An electron around a charged core in a spherical shell with a Robin wall: local-energy bounds

In effective atomic units, H = −½∇² − 1/r acts in the 3D continuum region 1 < r < 2, with ∂ψ/∂r = −½ψ at r = 1 and ψ = 0 at r = 2. Bound E, the second level with ℓ = 0, from both sides. Levels are counted within that sector.

Bounds, including intermediate ones, are rounded outwards (lower ones down, upper ones up). Gaps and shortfalls come from the printed numbers.

Since −1/r ≥ −1, and the second level without it is at least 11.59, E ≥ 10.59.

Put r = 1 + x and write the radial function as f(x)/r. On 0 < x < 1,
  Hf = [−(1 + x)f″ − 2f]/(2 + 2x).
The boundary conditions are f′(0) = ½f(0) and f(1) = 0. Any such f with one simple node and a bounded local energy e = Hf/f is the second eigenfunction of H − e, with eigenvalue 0, so E lies between the extremes of e. The node is put at x = 10/29. For e to stay finite, f needs f″(1) = 0 and f″(10/29) = 0.

The simplest choice is f = 1009000 + 504500x − 13434960x² + 5595748x³ + 16652351x⁴ − 10326639x⁵ = (1 − x)(10 − 29x)(100900 + 443960x + 95338x² − 356091x³). Then e = (1242596 + 4460446x + 3465572x² + 356091x³)/(100900 + 544860x + 539298x² − 260753x³ − 356091x⁴), which is least near x = 0.38 and greatest at x = 1, so 9.49 ≤ E ≤ 16.77.

Degree 6 allows:
  f = (1 − x)(10 − 29x)(700 + 3080x + 3274x² − 8613x³ + 3364x⁴) = 7000 + 3500x − 67080x² − 124496x³ + 464493x⁴ − 380973x⁵ + 97556x⁶,
  f′ = 3500 − 134160x − 373488x² + 1857972x³ − 1904865x⁴ + 585336x⁵,
  f″ = −134160 − 746976x + 5573916x² − 7619460x³ + 2926680x⁴,
  (2 + 2x)·Hf = 120160 + 874136x − 4692780x² + 2294536x³ + 3763794x⁴ − 2164734x⁵ − 195112x⁶,
  e = (6008 + 67138x + 9776x² − 41847x³ − 3364x⁴)/(700 + 3780x + 6354x² − 5339x³ − 5249x⁴ + 3364x⁵).
Expand both polynomials in x^j(1 − x)^(5 − j):
j | numerator | denominator | ratio
0 | 6008 | 700 | 8.58
1 | 97178 | 7280 | 13.35
2 | 338408 | 28474 | 11.88
3 | 450389 | 43403 | 10.38
4 | 240862 | 21755 | 11.07
5 | 37711 | 3610 | 10.45
The denominators are positive, so f has no other zero and e is a weighted mean of the ratios. Rows 0 and 1 prove 8.58 ≤ E ≤ 13.35. Subdivision sharpens that to 8.58 ≤ E ≤ 11.75, with e least at x = 0.

Degree 10 does better:
  f = (1 − x)(10 − 29x)(1700 + 7480x + 4074x² − 8591x³ − 5552x⁴ + 3103x⁵ + 5354x⁶ − 3990x⁷ + 754x⁸) = 17000 + 8500x − 201680x² − 27876x³ + 397675x⁴ − 1581x⁵ − 228485x⁶ − 158719x⁷ + 318416x⁸ − 145116x⁹ + 21866x¹⁰,
  f′ = 8500 − 403360x − 83628x² + 1590700x³ − 7905x⁴ − 1370910x⁵ − 1111033x⁶ + 2547328x⁷ − 1306044x⁸ + 218660x⁹,
  f″ = −403360 − 167256x + 4772100x² − 31620x³ − 6854550x⁴ − 6666198x⁵ + 17831296x⁶ − 10448352x⁷ + 1967940x⁸,
  (2 + 2x)·Hf = 369360 + 553616x − 4201484x² − 4684728x³ + 6090820x⁴ + 13523910x⁵ − 10708128x⁶ − 7065506x⁷ + 7843580x⁸ − 1677708x⁹ − 43732x¹⁰,
  e = (18468 + 99706x + 125222x² − 35018x³ − 195173x⁴ + 16573x⁵ + 95230x⁶ − 29940x⁷ − 754x⁸)/(1700 + 9180x + 11554x² − 4517x³ − 14143x⁴ − 2449x⁵ + 8457x⁶ + 1364x⁷ − 3236x⁸ + 754x⁹).
Expand both polynomials in x^j(1 − x)^(9 − j):
j | numerator | denominator | ratio
0 | 18468 | 1700 | 10.8635
1 | 265918 | 24480 | 10.8627
2 | 1587718 | 146194 | 10.8603
3 | 5184616 | 476201 | 10.8875
4 | 10134885 | 929669 | 10.9016
5 | 12204596 | 1120271 | 10.8943
6 | 9027050 | 828161 | 10.9001
7 | 3964466 | 363730 | 10.8995
8 | 945789 | 86868 | 10.8877
9 | 94314 | 8664 | 10.8857
Rows 2 and 4, rounded outwards, prove 10.8603 ≤ E ≤ 10.9017.

The next level in the sector is Δ ≈ 19.8 higher. Polynomials that share a numerical solution's node, near x = 0.3445, are fitted to flatten e about its energy. Checked exactly, they give:
degree | lower | upper | gap/Δ | seconds
7 | 10.72 | 11.06 | 0.017 | 0.01
9 | 10.8809 | 10.8895 | 4.3e-4 | 0.02
11 | 10.88532 | 10.88547 | 7.6e-6 | 0.03
13 | 10.8853985 | 10.8854001 | 8.1e-8 | 0.05

At E ≈ 10.885 the eigenfunction's series begins 1 + 0.5x − 11.9x² − 1.65x³ + 23.5x⁴ + 0.820x⁵, and f/17000 begins 1 + 0.5x − 11.9x² − 1.64x³ + 23.4x⁴ − 0.0930x⁵. The printed f of degree 10 has ⟨r⟩ ≈ 1.471, against 1.471 for the eigenfunction (both uncertified). Its bounds are 0.0021 Δ apart, while its mean energy is only 4.6e-7 Δ below E (from unrounded values). With the node held at 10/29, the fit of degree 13 gives only 10.860 ≤ E ≤ 10.899, a gap of 0.0020 Δ. The comparison bound falls short of the best upper bound by 0.015 Δ (potential's minimum).

Local-energy bounds on the same level as the outer wall moves:
outer wall's r | lower | upper
1.7 | 22.596 | 22.597
1.9 | 13.527 | 13.528
2 | 10.885 | 10.886
2.3 | 6.284 | 6.285